Cutting a C₂₁H₁₃ radical with one pentagon, three hexagons and one heptagon into fragments: lower bounds in the Hubbard model

The molecule is C₂₁H₁₃, with the SMILES [CH]1c2ccccc2-c2c1cc1cccc3c1c2C=CC=C3. Its 21 carbons, numbered in that order, have one π orbital each, and the 25 bonds are 1–2–…–21, 1–9, 2–7, 8–17, 11–16 and 15–21. The Hamiltonian is H = −t Σ hᵢⱼ + U Σ nᵢ↑nᵢ↓, where hᵢⱼ = Σσ (c†ᵢσ cⱼσ + h.c.) hops along a bond. Here t = 1 and U = 12, so energies are in units of t.

We bound E₀, the lowest energy of this finite lattice model with 21 π electrons, using interacting pieces of at most seven atoms.

Bounds are rounded outwards (lower ones down, upper ones up). Gaps and percentages come from the printed numbers.

From above, the best determinant found gives −3.802 and a matrix-product state of bond dimension 300 gives E₀ ≤ −5.237, with a hopping energy of −10.2. For a lower bound, put xᵢ = nᵢ − 1 and qᵢ = xᵢ²/2. Since Σxᵢ = 0, the on-site terms equal 12Σqᵢ, and any multiple μΣxᵢ can be subtracted. If H is cut into pieces, E₀ is at least the sum of their lowest eigenvalues, each taken over all electron numbers N and spins S (Anderson's bound).

Start with the bonds. Each term is shared equally among those of the 25 pieces that contain it. Here μ = 0. Like pieces share a row.

piece | how many | N, S | energy ≥
−h₁₂ + 6q₁ + 4q₂ | 10 | 2, 0 | −0.70157
−h₂₇ + 4(q₂ + q₇) | 7 | 2, 0 | −0.82843
−h₃₄ + 6(q₃ + q₄) | 8 | 2, 0 | −0.60556

So E₀ ≥ −10×0.70157 − 7×0.82843 − 8×0.60556 = −17.65919. The pieces' ground states disagree: ⟨q₂⟩ is 0.055 in {1, 2} but 0.073 in {2, 7} (the trial state has 0.024). Moving a little of a term to the piece where it contributes the higher energy raises the sum.

The next table tunes the shares, then adds a free-electron piece that spans the whole graph (its minimum is −Σ|one-electron levels|), and then lets overlapping pieces trade terms Sᵢ·Sⱼ, xᵢxⱼ and longer hops that cancel in the sum. Each entry has its own tuned μ.

pieces | how many | atoms in each | equal | tuned | free piece | trades | gap/hopping energy | seconds
bonds | 25 | 2 | −17.66 | −17.44 | −17.02 | −17.02 | 116% | 2.1
stars (an atom and its neighbours) | 21 | 3–4 | −9.40 | −6.80 | −6.80 | −6.71 | 14% | 8.7
connected triples | 37 | 3 | −10.51 | −8.33 | −8.33 | −8.30 | 30% | 16
pentagons, hexagons and heptagons | 5 | 5–7 | −7.24 | −7.16 | −7.16 | −7.13 | 19% | 36
connected sets of four | 64 | 4 | −10.06 | −6.52 | −6.52 | −6.22 | 9.6% | 260
bonds with all their neighbours | 25 | 4–6 | −8.74 | −6.14 | −6.14 | −5.86 | 6.1% | 81

For the bonds with all their neighbours, the three steps remove 74%, 0% and 8% of the equal shares' gap. The stars end above the pentagons, hexagons and heptagons, although the latter have up to seven atoms.

Here is a whole certificate on the pentagons, hexagons and heptagons, with the shares from the column “tuned” rounded. Here μ = 0. A piece's slack is its mean in the trial state less its bound.

piece | copies | N, S | energy ≥ | slack
−(h₁₂ + h₁₉ + h₇₈) − 0.7h₂₇ − 0.6h₈₉ + 12q₁ + 5.6q₂ + 9.1q₇ + 6.1q₈ + 5.9q₉ | 1 | 5, 1/2 | −1.285 | 0.587
−(h₂₃ + h₃₄ + h₄₅ + h₅₆ + h₆₇) − 0.3h₂₇ + 6.4q₂ + 12(q₃ + q₄ + q₅ + q₆) + 2.9q₇ | 1 | 6, 0 | −1.503 | 0.253
−0.4(h₈₉ + h₁₁,₁₆) − (h₈,₁₇ + h₉,₁₀ + h₁₀,₁₁) − 0.6h₁₆,₁₇ + 5.9q₈ + 6.1q₉ + 12q₁₀ + 5.5q₁₁ + 3.5q₁₆ + 8.6q₁₇ | 1 | 6, 0 | −1.398 | 0.463
−(h₁₁,₁₂ + h₁₂,₁₃ + h₁₃,₁₄ + h₁₄,₁₅) − 0.6h₁₁,₁₆ − 0.5h₁₅,₁₆ + 6.5q₁₁ + 12(q₁₂ + q₁₃ + q₁₄) + 5.4q₁₅ + 5.6q₁₆ | 1 | 6, 0 | −1.387 | 0.251
−0.5h₁₅,₁₆ − (h₁₅,₂₁ + h₁₇,₁₈ + h₁₈,₁₉ + h₁₉,₂₀ + h₂₀,₂₁) − 0.4h₁₆,₁₇ + 6.6q₁₅ + 2.9q₁₆ + 3.4q₁₇ + 12(q₁₈ + q₁₉ + q₂₀ + q₂₁) | 1 | 7, 1/2 | −1.585 | 0.366

So E₀ ≥ −1.285 − 1.503 − 1.398 − 1.387 − 1.585 = −7.158. The slacks add up to 1.920, which is this certificate's gap up to rounding, and 31% of that lies in the piece on {1, 2, 7, 8, 9}. The best entry in the table of all the cuts gives −5.86 ≤ E₀ ≤ −5.237.